An exciton in a polarizable monolayer in a magnetic field

The Rytova–Keldysh attraction with screening length r₀ = 25 is v = ∫₀^∞ e^(−t) dt/√(r² + 625t²). In excitonic units the relative motion in the continuum plane has H = −½∇² + V, with V = −v + 0.0002r² for equal masses and zero pseudomomentum in a field B = 0.04. Enclose E, the third level with angular momentum m = 1.

Bounds are rounded outwards (lower ones down, upper ones up), and coefficients so as to lower each tangent and raise the parabola. Gaps and percentages come from the printed numbers.

On radial functions, with measure r dr, H = −½(d²/dr² + (1/r)d/dr) + 0.5/r² + V. Near 0, v ≈ 0.04 ln(28.07/r) + 0.0016r, and far out v ≈ 1/r − 625/r³. Since V ≥ −1/r, the Coulomb level with two nodes, n = 7/2, gives E ≥ −1²/(2·3.5²) = −2/49. V is convex in 1/r, so it lies above its tangent at r = 12, 0.06607 − 1.03/r. Hence E ≥ 0.06607 − 1.03²/(2·3.5²) ≥ 0.02276. V is concave in r², so it lies below the parabola −0.05363 + 0.0002504r² that touches at r = 16. Its frequency is ω = √0.0005008, so E ≤ −0.05363 + 6ω ≤ 0.08065.

Some values, each from the unrounded v:
r | r·v | V | tangent | parabola
0.4 | 0.0683 | −0.171 | −2.51 | −0.0536
1 | 0.135 | −0.135 | −0.964 | −0.0534
4 | 0.334 | −0.0804 | −0.191 | −0.0496
7 | 0.454 | −0.0550 | −0.0811 | −0.0414
10 | 0.538 | −0.0338 | −0.0369 | −0.0286
20 | 0.705 | 0.0448 | 0.0146 | 0.0465
40 | 0.846 | 0.299 | 0.0403 | 0.347
70 | 0.923 | 0.967 | 0.0514 | 1.17

Temple's E ≥ ⟨H⟩ − variance/(ρ − ⟨H⟩) needs a floor ρ under all but three levels of m = 1. The tangent at r = 14, with n = 9/2, gives 0.1002 − 1.475²/(2·4.5²) ≥ 0.0464, which is below E. Counting nodes in a staircase below V gives ρ = 0.113.

Lehmann's and Ritz's bounds from r (1 + αr)exp(−αr), with a geometric sequence of α chosen afresh in each row. The moments (uncertified) are Ritz's, and the variance is that of the mixture with the highest Temple bound. Gaps are relative to the last ⟨v⟩.
functions | first α | ratio | ⟨r⟩ | ⟨v⟩ | variance | lower | upper | gap/⟨v⟩ | seconds, given the α
3 | 0.28 | 1.2 | 14.0 | 0.0573 | 0.0011 | 0.028 | 0.092 | 1.3 | 0.02
4 | 0.3 | 1.2 | 17.2 | 0.0461 | 9.1e-4 | 0.052 | 0.082 | 0.62 | 0.02
5 | 0.3 | 1.3 | 16.2 | 0.0474 | 5.9e-4 | 0.061 | 0.078 | 0.35 | 0.02
7 | 0.3 | 1.2 | 14.8 | 0.0493 | 1.4e-4 | 0.0698 | 0.0726 | 0.057 | 0.04
10 | 0.2 | 1.2 | 14.9 | 0.0488 | 2.6e-5 | 0.07151 | 0.07201 | 0.010 | 0.04
14 | 0.2 | 1.2 | 14.9 | 0.0487 | 1.4e-5 | 0.07178 | 0.07197 | 0.0039 | 0.06
19 | 0.1 | 1.2 | 14.9 | 0.0487 | 5.3e-7 | 0.071924 | 0.071936 | 2.5e-4 | 0.08

So 0.071924 ≤ E ≤ 0.071936. Half of the variance comes from r < 26 with three functions, and from r < 25 with 19. Relative to ⟨v⟩, the earlier lower bounds fall short of the best upper one by 232% (Coulomb) and 101% (tangent).

Varying B:
B | tangent | parabola | lower | upper
0.014 | −0.01105 | 0.01385 | 0.006145 | 0.006151
0.028 | 0.00554 | 0.0488 | 0.040317 | 0.040401
0.04 | 0.02276 | 0.08065 | 0.071924 | 0.071936
0.056 | 0.0457 | 0.1244 | 0.11537 | 0.11549
0.112 | 0.1335 | 0.2832 | 0.27304 | 0.27360